BH₂⁶⁺ as a scalene triangle: a lower bound from the local energy, built term by term

An electron moves around these fixed nuclei, with positions (x, y, z) in bohr:
  1: charge 5 at (−0.02, 0, 0)
  2: charge 1 at (0.83, −0.27, 0)
  3: charge 1 at (1.47, 0.03, 0)
E is the ground-state energy. In atomic units, without the constant repulsion between the nuclei, H = −∇²/2 + V, where V is the sum over the nuclei of −(charge)/(distance from the nucleus). Write Δ for ∇².
A variational calculation with many Gaussians gives E ≈ −14.304 (computed). The task is to prove a lower bound without a basis set.

Terms that are alike share a coefficient, and are written as sums:
  Σ is over all the nuclei
  Σ_A is over nucleus 1
  Σ_B is over nucleus 2
  Σ_C is over nucleus 3
  Σ_K is over the pair (2, 3), 0.71 apart
  Σ_L is over the pair (1, 2), 0.89 apart
  Σ_M is over the pair (1, 3), 1.5 apart
Inside a sum, a is the electron's distance from the first nucleus and b from the second. So |∇a| = 1 and Δa = 2/a, and c = ∇a·∇b is the cosine of the angle between the directions to the two nuclei. Also r² = x² + y² + z².

The local energy of φ = exp(−S) is
  W = Hφ/φ = V + ΔS/2 − |∇S|²/2.
For any state ψ, integration by parts gives ⟨ψ|H − W|ψ⟩ = ∫|∇ψ − ψ∇φ/φ|²/2 ≥ 0, so E ≥ inf W (Barta's inequality). Here S must be finite inside the region. It may have cusps, but no kink across a surface, which would add a delta function to W. W is concave in the coefficients of S, so optimizing them is a convex problem with one constraint for each configuration, and only a few constraints are active. Adding a multiple of f to S changes W at the rate Δf/2 − ∇S·∇f. It can raise the best bound by at most its coefficient times the sum of these rates, weighted by the active constraints' Lagrange multipliers. Limits are for ε → 0⁺. Where W diverges, the constraint is that its leading coefficient is not negative, and the rates are those of that coefficient. The rates use the printed coefficients. Multipliers and optimized values are only computed. The multipliers add up to 1, apart from those where W diverges, and negligible ones are left out. “Proved” means that W ≥ the bound was verified for all configurations by interval arithmetic on boxes, with 1/r as a coordinate far away, and with each pole bounded through its coefficient. Proved bounds are rounded down, and the gaps and their percentages come from the bounds and E as printed.

Start with S = α Σ_A(a) + β Σ_B(a) + γ Σ_C(a), a product of orbitals on all the nuclei. W's poles at the nuclei must not be negative, so α ≥ 5, β ≥ 1 and γ ≥ 1. But far away all the ∇a are parallel, so |∇S|² tends to at least 49, and the best bound is only −49/2. S needs each cusp only near its own nucleus.

Each new term comes from a scan of simple ones, with additive constants sized from the variational calculation. Every candidate in turn is added, with all the coefficients roughly optimized, and one is picked by how close its bound comes to the computed E, with a penalty for a long formula. The other candidates shown are sampled afterwards, favouring those that gain, but leaving out any that beat it or nearly tie. Pairs of the candidates shown are tried too, though some may be skipped. A pair is kept only if it looks clearly better than those tried that include the term picked and have no tiny coefficient. The search also tries dropping a term that it added earlier. These tries are reported only when they are adopted.

Round 1. About 340 candidates are tried for a term δf, including these:
  f = x²y²/(0.02 + r²)³, Δf = 2x²/(0.02 + r²)³ + 2y²/(0.02 + r²)³ − 66x²y²/(0.02 + r²)⁴ + 48r²x²y²/(0.02 + r²)⁵.
  f = Σ_B(ln(0.2 + a²)), Δf = Σ_B(6/(0.2 + a²) − 4a²/(0.2 + a²)²).
  f = ln(Σ_A(exp(−10a)) + 2 Σ_B(exp(−10a)) + Σ_C(exp(−10a))).
  f = Σ_M(a/(1 + b)), Δf = Σ_M(2/(a(1 + b)) − 2a/(b(1 + b)²) − 2c/(1 + b)² + 2a/(1 + b)³).
  f = ln(5 Σ_A(exp(−2.5a)) + Σ_B(exp(−2.5a)) + Σ_C(exp(−2.5a))).
  f = Σ_M(a/(a + b)), Δf = Σ_M(2/(a(a + b)) − 2(2 + c)/(a + b)² − 2a/(b(a + b)²) + 4a(1 + c)/(a + b)³).
With all the coefficients optimized again:
  f | best δ | bound
  x²y²/(0.02 + r²)³ | no gain (meaning under about 1% of what is left to gain)
  Σ_B(ln(0.2 + a²)) | no gain
  ln(Σ_A(exp(−10a)) + 2 Σ_B(exp(−10a)) + Σ_C(exp(−10a))) | −0.10 | −15.62
  Σ_M(a/(1 + b)) | −2.0 | −20.48
  ln(5 Σ_A(exp(−2.5a)) + Σ_B(exp(−2.5a)) + Σ_C(exp(−2.5a))) | −0.68 | −14.41
  Σ_M(a/(a + b)) | no gain
Keep ln(5 Σ_A(exp(−2.5a)) + Σ_B(exp(−2.5a)) + Σ_C(exp(−2.5a))), so that S = α Σ_A(a) + β Σ_B(a) + γ Σ_C(a) + δ ln(5 Σ_A(exp(−2.5a)) + Σ_B(exp(−2.5a)) + Σ_C(exp(−2.5a))).
With δ = −0.68, γ = 0.016, β = 0.025 and α = 3.36, E ≥ −14.409 is proved, which leaves a gap of 0.11 to the computed E.
At the optimum, the active constraints are:
  (1) (0.1, −0.01, 0.27), 0.30 from nucleus 1: multiplier 0.715
  (2) (−0.13, 0, 0), 0.11 from nucleus 1: multiplier 0.28
  (3) (0.9, −0.29, 0), 0.073 from nucleus 2: multiplier 0.005

Round 2. About 340 candidates are tried for a term ηf, including these:
  f = Σ_M(ln(a + b)), Δf = Σ_M(2/(a(a + b)) + 2/(b(a + b)) − 2(1 + c)/(a + b)²).
  f = Σ_M(1/(0.2 + ab)), Δf = Σ_M(−2a/(b(0.2 + ab)²) − 2b/(a(0.2 + ab)²) − 2c/(0.2 + ab)² + 2a²/(0.2 + ab)³ + 2b²/(0.2 + ab)³ + 4abc/(0.2 + ab)³).
  f = Σ_L(ln(a + b)), Δf = Σ_L(2/(a(a + b)) + 2/(b(a + b)) − 2(1 + c)/(a + b)²).
  f = Σ_M(1/(0.05 + ab)), Δf = Σ_M(−2a/(b(0.05 + ab)²) − 2b/(a(0.05 + ab)²) − 2c/(0.05 + ab)² + 2a²/(0.05 + ab)³ + 2b²/(0.05 + ab)³ + 4abc/(0.05 + ab)³).
With all the coefficients optimized again:
  f | rates at (1), (2), (3) | weighted sum | best η | bound
  Σ_M(ln(a + b)) | −0.20, −0.96, 0.48 | −0.41 | −0.14 | −14.364
  Σ_M(1/(0.2 + ab)) | 13, 6.2, −1.2 | 11 | 0.00054 | −14.401
  Σ_L(ln(a + b)) | −0.86, −1.5, 3.3 | −1.0 | −0.059 | −14.355
  Σ_M(1/(0.05 + ab)) | 28, 120, −1.4 | 54 | 0.000026 | −14.405
Keep Σ_L(ln(a + b)), so that S = α Σ_A(a) + β Σ_B(a) + γ Σ_C(a) + δ ln(5 Σ_A(exp(−2.5a)) + Σ_B(exp(−2.5a)) + Σ_C(exp(−2.5a))) + η Σ_L(ln(a + b)).
With η = −0.06, δ = −0.68, γ = 0.02, β = 0.082 and α = 3.412, E ≥ −14.358 is proved, which leaves a gap of 0.054.
At the optimum, the active constraints are:
  (1) (−0.17, 0.01, 0), 0.15 from nucleus 1: multiplier 0.367
  (2) (0.12, 0.41, 0), 0.43 from nucleus 1: multiplier 0.32
  (3) (0.13, −0.12, 0), 0.19 from nucleus 1: multiplier 0.31
  (4) (0.88, −0.28, 0), 0.051 from nucleus 2: multiplier 0.003
  (5) (ε − 0.02, 0, 0), on nucleus 1: εW → α − 2.44δ + 1.12η − 5 (to three digits), multiplier 0.26

Round 3. About 340 candidates are tried for a term ζf, including these:
  f = ln(Σ_A(exp(−5a)) + 2 Σ_B(exp(−5a)) + Σ_C(exp(−5a))).
  f = Σ_K(a/(0.3 + b)), Δf = Σ_K(2/(a(0.3 + b)) − 2a/(b(0.3 + b)²) − 2c/(0.3 + b)² + 2a/(0.3 + b)³).
  f = ln(Σ_A(exp(−4a)) + Σ_B(exp(−4a)) + 2 Σ_C(exp(−4a))).
  f = ln(Σ_A(exp(−4a)) + Σ_B(exp(−4a)) + 30 Σ_C(exp(−4a))).
  f = ln(Σ_A(exp(−6a)) + Σ_B(exp(−6a)) + 30 Σ_C(exp(−6a))).
  f = ln(0.5 Σ_A(exp(−5a)) + Σ_B(exp(−5a)) + Σ_C(exp(−5a))).
The rates are left out, because not all their weighted sums are reliable.
With all the coefficients optimized again:
  f | best ζ | bound
  ln(Σ_A(exp(−5a)) + 2 Σ_B(exp(−5a)) + Σ_C(exp(−5a))) | 0.031 | −14.334
  Σ_K(a/(0.3 + b)) | no gain
  ln(Σ_A(exp(−4a)) + Σ_B(exp(−4a)) + 2 Σ_C(exp(−4a))) | 0.084 | −14.329
  ln(Σ_A(exp(−4a)) + Σ_B(exp(−4a)) + 30 Σ_C(exp(−4a))) | 0.0026 | −14.355
  ln(Σ_A(exp(−6a)) + Σ_B(exp(−6a)) + 30 Σ_C(exp(−6a))) | 0.010 | −14.346
  ln(0.5 Σ_A(exp(−5a)) + Σ_B(exp(−5a)) + Σ_C(exp(−5a))) | 0.030 | −14.333
Keep ln(Σ_A(exp(−4a)) + Σ_B(exp(−4a)) + 2 Σ_C(exp(−4a))), so that S = α Σ_A(a) + β Σ_B(a) + γ Σ_C(a) + δ ln(5 Σ_A(exp(−2.5a)) + Σ_B(exp(−2.5a)) + Σ_C(exp(−2.5a))) + η Σ_L(ln(a + b)) + ζ ln(Σ_A(exp(−4a)) + Σ_B(exp(−4a)) + 2 Σ_C(exp(−4a))).
With ζ = 0.08, η = −0.06, δ = −0.91, γ = 0.016, β = 0.075 and α = 3.1604, E ≥ −14.33 is proved, which leaves a gap of 0.026.
At the optimum, the active constraints are:
  (1) (0.1, 0.4, 0), 0.42 from nucleus 1: multiplier 0.35
  (2) (−0.17, 0, 0), 0.15 from nucleus 1: multiplier 0.34
  (3) (0.1, −0.1, 0), 0.16 from nucleus 1: multiplier 0.23
  (4) (0.35, −0.19, 0), 0.42 from nucleus 1: multiplier 0.08
  (5) (ε − 0.02, 0, 0), on nucleus 1: εW → α − 2.44δ + 1.12η − 3.87ζ − 5 (to three digits), multiplier 0.22

Round 4. About 330 candidates are tried for a term κf, including these:
  f = Σ_K((a − b)²), Δf = Σ_K(12 − 4a/b − 4b/a − 4c).
  f = Σ_L(ab/(0.1 + a + b)), Δf = Σ_L(2a/(b(0.1 + a + b)) + 2b/(a(0.1 + a + b)) + 2c/(0.1 + a + b) − 2a(2 + c)/(0.1 + a + b)² − 2b(2 + c)/(0.1 + a + b)² + 4ab(1 + c)/(0.1 + a + b)³).
  f = ln(Σ_A(exp(−4a)) + Σ_B(exp(−4a)) + 0.03 Σ_C(exp(−4a))).
  f = ln(Σ(exp(−2.5a))), for which, with m for the sum, ∇m = Σ((−2.5 exp(−2.5a))∇a), Δm = Σ((6.25 − 5/a) exp(−2.5a)) and Δf = Δm/m − |∇m|²/m².
  f = Σ_M(ln(a + b)).
One more from the sample is left out, because its weighted sum of rates is unreliable.
With all the coefficients optimized again:
  f | rates at (1), (2), (3), (4), (5) | weighted sum | best κ | bound
  Σ_K((a − b)²) | 1.9, −0.56, −1.8, −2.5, 0 | −0.14 | −0.011 | −14.3282
  Σ_L(ab/(0.1 + a + b)) | −1.6, 0.65, 0.23, −0.23, 0.90 | −0.11 | −0.0044 | −14.3287
  ln(Σ_A(exp(−4a)) + Σ_B(exp(−4a)) + 0.03 Σ_C(exp(−4a))) | 10.8, −5.62, −5.18, 1.63, −3.89 | −0.048 | no gain
  ln(Σ(exp(−2.5a))) | 6.24, −2.24, −3.94, −1.85, −2.21 | −0.12 | −0.019 | −14.3275
  Σ_M(ln(a + b)) | −1.3, −2.3, 3.6, 1.3, 0.67 | −0.16 | −0.051 | −14.3229
Keep Σ_M(ln(a + b)), so that S = α Σ_A(a) + β Σ_B(a) + γ Σ_C(a) + δ ln(5 Σ_A(exp(−2.5a)) + Σ_B(exp(−2.5a)) + Σ_C(exp(−2.5a))) + η Σ_L(ln(a + b)) + ζ ln(Σ_A(exp(−4a)) + Σ_B(exp(−4a)) + 2 Σ_C(exp(−4a))) + κ Σ_M(ln(a + b)).
With κ = −0.05, ζ = 0.08, η = −0.042, δ = −0.91, γ = 0.045, β = 0.0585 and α = 3.174, E ≥ −14.3239 is proved, which leaves a gap of 0.020.

In all, S = 3.174 Σ_A(a) + 0.0585 Σ_B(a) + 0.045 Σ_C(a) − 0.91 ln(5 Σ_A(exp(−2.5a)) + Σ_B(exp(−2.5a)) + Σ_C(exp(−2.5a))) − 0.042 Σ_L(ln(a + b)) + 0.08 ln(Σ_A(exp(−4a)) + Σ_B(exp(−4a)) + 2 Σ_C(exp(−4a))) − 0.05 Σ_M(ln(a + b))
gives E ≥ −14.3239. The gap is 0.14% of the binding energy, −E.